A quantum dot of 14 unit cubes in three layers

Layer 1:
· · · · ·
· · · · ·
· · A · ·
· B C · ·

Layer 2:
· · D · ·
· · E F G
· H I · ·
J K L · ·

Layer 3:
· · · · ·
· · · M N
· · · · ·
· · · · ·

Layers are stacked along z, with x to the right and y up the page. Bound the lowest eigenvalue λ of the continuum −∇² in the union of A to N, with ψ = 0 on its surface. Then bound the probabilities of some well-occupied cubes.

Bounds, including those on probabilities, are rounded outwards (lower ones down, upper ones up). Gaps and the probabilities' ranges come from the printed bounds.

Enlarging the dot lowers λ, so the enclosing 5×4×3 box gives λ ≥ π²(1/25 + 1/16 + 1/9) ≥ 2.108. The ball of the same volume 14, with a radius just under 1.4952, lies lower too (Faber–Krahn), so λ ≥ π²/1.4952² ≥ 4.414. Along a wall-to-wall chord of length ℓ, the kinetic energy is at least π²/ℓ² per unit probability. Summed over the axis-parallel chords through a point, 1/ℓ² is 1/16 + 1/9 + 1/4 = 61/144 in L; 1/16 + 1/4 + 1/4 = 9/16 in I; 1/9 + 1/4 + 1/4 = 11/18 in K; 1/4 + 1/4 + 1/4 = 3/4 in C; 1/16 + 1/9 + 1 = 169/144 in E; 1/9 + 1/4 + 1 = 49/36 in F and G; and no less in A, B, D, H, J, M and N. So λ ≥ 61π²/144 ≥ 4.180.

A plane section, which costs at least its own lowest level (certified separately), can replace two of the chords. Each cube then pays for its section and for the chord normal to it.

normal | sections and their lower bounds | a cheapest cube | λ ≥
x | ACDEIL 4.69; BHK 9.58; FM, GN 12.33; J 19.73 | E: 4.69 + π²/9 | 5.78
y | BCJKL, EFGMN 4.69; AHI 9.58; D 19.73 | E: 4.69 + π²/16 | 5.30
z | DEFGHIJKL 4.46; ABC 9.58; MN 12.33 | F: 4.46 + π²/4 | 6.92

The inscribed 1×2×2 box ACIL gives λ ≤ 3π²/2 ≤ 14.81. A better trial state mixes the normalized ground states of four boxes, each extended by zero: u₁ on ACIL (1×2×2, level 14.81), u₂ on BCKL (2×1×2, level 14.81), u₃ on HIKL (2×2×1, level 14.81) and u₄ on JKL (3×1×1, level 20.84). Where they overlap, (∫uᵢuⱼ, ∫∇uᵢ·∇uⱼ) is (0.360, 2.67) for u₁u₂, u₁u₃ and u₂u₃; (0.130, 0.778) for u₁u₄; (0.487, 6.53) for u₂u₄ and u₃u₄. These are rounded to the safe side, and ψ = 10u₁ + 10u₂ + 10u₃ − u₄ has ∫ψ² ≥ 494.92 and ∫|∇ψ|² ≤ 5789.08, so λ ≤ 11.70.

Hersch's method gives each shared face its own number p, and adds p∫ψ² over that face to the energy on one side and −p∫ψ² on the other, which changes nothing in total. Each cube then separates into intervals with these Robin coefficients at their ends (∞ at walls), and λ is at least the lowest cube's level. The table gives each interval's two coefficients and its ground state, with rounded constants and coordinates measured within the cube, and adds up the exact levels, each rounded down.

cube | x ends: ground state | y | z | level ≥
A | (∞, ∞): sin(πx) | (−0.9, ∞): sin(0.542(1−y)) | (∞, −1.2): sinh(0.790z) | 9.86 + 0.29 − 0.63 = 9.52
B | (∞, −0.8): sin(0.759x) | (∞, ∞): sin(πy) | (∞, −1.3): sinh(0.978z) | 0.57 + 9.86 − 0.96 = 9.47
C | (0.8, ∞): sin(1.96(1−x)) | (∞, 0.9): sin(1.99y) | (∞, −0.4): sin(1.26z) | 3.83 + 3.97 + 1.59 = 9.39
D | (∞, ∞): sin(πx) | (−3.2, ∞): sinh(3.19(1−y)) | (∞, ∞): sin(πz) | 9.86 − 10.18 + 9.86 = 9.54
E | (∞, 2.4): sin(2.36x) | (−2.4, 3.2): sinh(2.39(1−y) + 0.97) | (∞, ∞): sin(πz) | 5.58 − 5.74 + 9.86 = 9.70
F | (−2.4, 1.4): cosh(2.41(1−x) + 0.66) | (∞, ∞): sin(πy) | (∞, 2.4): sin(2.36z) | −5.81 + 9.86 + 5.58 = 9.63
G | (−1.4, ∞): sinh(1.14(1−x)) | (∞, ∞): sin(πy) | (∞, −0.7): sin(0.921z) | −1.31 + 9.86 + 0.84 = 9.39
H | (∞, −1.1): sinh(0.553x) | (−1, ∞): (1−y) | (∞, ∞): sin(πz) | −0.31 + 9.86 = 9.55
I | (1.1, ∞): sin(2.06(1−x)) | (−0.3, 2.4): sin(0.891(1−y) + 0.36) | (1.2, ∞): sin(2.09(1−z)) | 4.24 + 0.79 + 4.37 = 9.40
J | (∞, −3.2): sinh(3.19x) | (∞, ∞): sin(πy) | (∞, ∞): sin(πz) | −10.18 + 9.86 + 9.86 = 9.54
K | (3.2, −0.4): sin(0.875x + 0.27) | (∞, 1): sin(2.03y) | (1.3, ∞): sin(2.12(1−z)) | 0.76 + 4.11 + 4.49 = 9.36
L | (0.4, ∞): sin(1.79(1−x)) | (∞, 0.3): sin(1.74y) | (0.4, ∞): sin(1.79(1−z)) | 3.20 + 3.03 + 3.20 = 9.43
M | (∞, 2.1): sin(2.31x) | (∞, ∞): sin(πy) | (−2.4, ∞): sinh(2.36(1−z)) | 5.33 + 9.86 − 5.56 = 9.63
N | (−2.1, ∞): sinh(2.03(1−x)) | (∞, ∞): sin(πy) | (0.7, ∞): sin(1.92(1−z)) | −4.12 + 9.86 + 3.68 = 9.42

Hence λ ≥ 9.36, set by K, which beats the planes' 6.92. Subdividing tightens this. Each row below uses the optimal p on its grid for the lower bound, and Rayleigh–Ritz with piecewise triquadratic functions for the upper one. Graded parts grow as 1:3:5 from both ends.

parts per side | numbers p | functions | lower | upper | gap/upper | time
1 | 17 | 35 | 9.44 | 10.73 | 12% | 10 ms
2 equal | 236 | 543 | 9.73 | 10.48 | 7.2% | 50 ms
4 equal | 2288 | 5663 | 10.02 | 10.39 | 3.6% | 0.6 s
4 graded | 2288 | 5663 | 10.12 | 10.37 | 2.4% | 0.7 s
6 graded | 8172 | 20735 | 10.22 | 10.35 | 1.3% | 5.0 s

Add a potential ±v where the ground state has probability P. As a trial state it gives λ(±v) ≤ λ ± vP, so with λ ≤ 10.35, Hersch's lower bounds on λ(+v) and λ(−v) confine P.

place | v | λ(+v) ≥ | λ(−v) ≥ | proved range of P | best trial state
L | 5 | 11.15 | 8.46 | 16.0% to 37.8% | 27.3%
I | 5 | 10.78 | 8.65 | 8.6% to 34.0% | 18.9%
K | 5 | 10.78 | 8.67 | 8.6% to 33.6% | 18.7%